He⁺ in a spherical cavity with a harmonic potential: hypervirial bounds

In atomic units, H = −½∇² − 2/r + 8r² acts in the 3D continuum region r < 0.5, with ψ = 0 at r = 0.5. Use moments of the density to locate E, the lowest level with ℓ = 0, and its force on the wall at r = R = 0.5, meaning −∂E/∂R at fixed potential. Levels are counted within that sector.

Bounds, including intermediate ones, are rounded outwards (lower ones down, upper ones up). Gaps come from the printed numbers.

With r = ½x and e = ½E, u = r × (radial function) obeys −u″ + Qu = eu, where Q = −2/x + x². Let ∫u² dx = 1 and w = u′(1)². For g(0) = 0, the commutator with g∂ + ∂g gives ⟨Dg⟩ = g(1)w, where Dg = ½g‴ + 2(e − Q)g′ − Q′g. So
  g = x: w = 2e + 2⟨1/x⟩ − 4⟨x²⟩
  g = x²: w = 4e⟨x⟩ + 6 − 6⟨x³⟩
  g = x³: w = 6e⟨x²⟩ + 3 + 10⟨x⟩ − 8⟨x⁴⟩
  g = x⁴: w = 8e⟨x³⟩ + 12⟨x⟩ + 14⟨x²⟩ − 10⟨x⁵⟩
  g = x⁵: w = 10e⟨x⁴⟩ + 30⟨x²⟩ + 18⟨x³⟩ − 12⟨x⁶⟩
  g = x⁶: w = 12e⟨x⁵⟩ + 60⟨x³⟩ + 22⟨x⁴⟩ − 14⟨x⁷⟩
If Dg > 0 inside and g(1) ≤ 0, the two sides have opposite signs, so no level has that e. Dg is linear in e, so checking two energies excludes all between. The windows below are placed knowing the levels, from local-energy bounds.

The term 8r² is at least 0. Removing the wall at r = 0.5 lowers every level, to the Coulomb level n = 1, so E ≥ −2²/(2·1²) = −2.000. The search therefore starts at e = −1.

g = 3x − 8x² + 5x³ has g(1) = 0 and
  x·Dg = e(6x − 32x² + 30x³) + 6 − 33x + 50x² − 12x³ + 48x⁴ − 40x⁵.
At e = −1 that is 6 − 39x + 82x² − 42x³ + 48x⁴ − 40x⁵, which stays above 0.81 on 0 < x < 1, coming closest near x = 0.28.
At e = 1 that is 6 − 27x + 18x² + 18x³ + 48x⁴ − 40x⁵, which stays above 0.0077 on 0 < x < 1, coming closest near x = 0.37.
This excludes −1 ≤ e ≤ 1.

g = 2x − 9x² + 10x³ − 3x⁴ has g(1) = 0 and
  x·Dg = e(4x − 36x² + 60x³ − 24x⁴) + 4 − 24x + 64x² − 50x³ + 54x⁴ − 80x⁵ + 30x⁶.
At e = 1 that is 4 − 20x + 28x² + 10x³ + 30x⁴ − 80x⁵ + 30x⁶, which stays above 0.85 on 0 < x < 1, coming closest near x = 0.30.
At e = 2 that is 4 − 16x − 8x² + 70x³ + 6x⁴ − 80x⁵ + 30x⁶, which stays above 0.14 on 0 < x < 1, coming closest near x = 0.35.
This excludes 1 ≤ e ≤ 2.

g = 2x − 3x² − 16x³ + 40x⁴ − 32x⁵ + 9x⁶ has g(1) = 0 and
  x·Dg = e(4x − 12x² − 96x³ + 320x⁴ − 320x⁵ + 108x⁶) + 4 − 66x + 320x² − 408x³ − 18x⁴ + 326x⁵ − 400x⁶ + 384x⁷ − 126x⁸.
At e = 2 that is 4 − 58x + 296x² − 600x³ + 622x⁴ − 314x⁵ − 184x⁶ + 384x⁷ − 126x⁸, which stays above 0.21 on 0 < x < 1, coming closest near x = 0.16.
At e = 4 that is 4 − 50x + 272x² − 792x³ + 1262x⁴ − 954x⁵ + 32x⁶ + 384x⁷ − 126x⁸, which stays above 0.042 on 0 < x < 1, coming closest near x = 0.44.
This excludes 2 ≤ e ≤ 4.

g = −25x² + 132x³ − 241x⁴ + 185x⁵ − 51x⁶ has g(1) = 0 and
  x·Dg = e(−100x² + 792x³ − 1928x⁴ + 1850x⁵ − 612x⁶) + 246x − 1572x² + 2176x³ + 420x⁴ − 2178x⁵ + 2410x⁶ − 2220x⁷ + 714x⁸.
At e = 12 that is 246x − 2772x² + 11680x³ − 22716x⁴ + 20022x⁵ − 4934x⁶ − 2220x⁷ + 714x⁸, which stays above 0.44x on 0 < x < 1, coming closest near x = 0.27.
At e = 18 that is 246x − 3372x² + 16432x³ − 34284x⁴ + 31122x⁵ − 8606x⁶ − 2220x⁷ + 714x⁸, which stays above 0.88x on 0 < x < 1, coming closest near x = 0.72.
This excludes 12 ≤ e ≤ 18.

Local-energy bounds show that the lowest level is the only one between e = 4 and 12, with the next Δ ≈ 28.5 higher. For each degree of g, linear programs extend chains of excluded windows inwards from those two values until the steps become small, each aimed part of the way to the known level and checked exactly. On what is left, any g with g(1) = 1 puts w between the extremes of Dg.
degree | new windows | e ≥ | e ≤ | gap/Δ | w ≥ | w ≤ | seconds
4 | 0 | 4.0 | 12.0 | 0.28 | 12 | 32 | 0.07
6 | 11 | 4.7 | 7.0 | 0.081 | 13.9 | 19.1 | 0.2
8 | 10 | 4.8 | 5.9 | 0.039 | 14.0 | 16.5 | 0.3
10 | 21 | 4.89 | 5.29 | 0.014 | 14.19 | 15.07 | 0.6
12 | 5 | 4.94 | 5.28 | 0.012 | 14.30 | 15.04 | 0.3
14 | 4 | 4.96 | 5.27 | 0.011 | 14.35 | 15.02 | 0.4
16 | 4 | 4.97 | 5.26 | 0.010 | 14.37 | 14.99 | 0.5
The best of these give 9.94 ≤ E ≤ 10.52, and the force w/(2R³) = w/0.25 lies between 57.4 and 60.0.

The eigenfunction has e ≈ 5.00, ⟨1/x⟩ ≈ 2.715, ⟨x⟩ ≈ 0.4661 and ⟨x²⟩ ≈ 0.2509 (uncertified), so the first relation reads w ≈ 10.00 + 5.43 − 1.00 ≈ 14.4.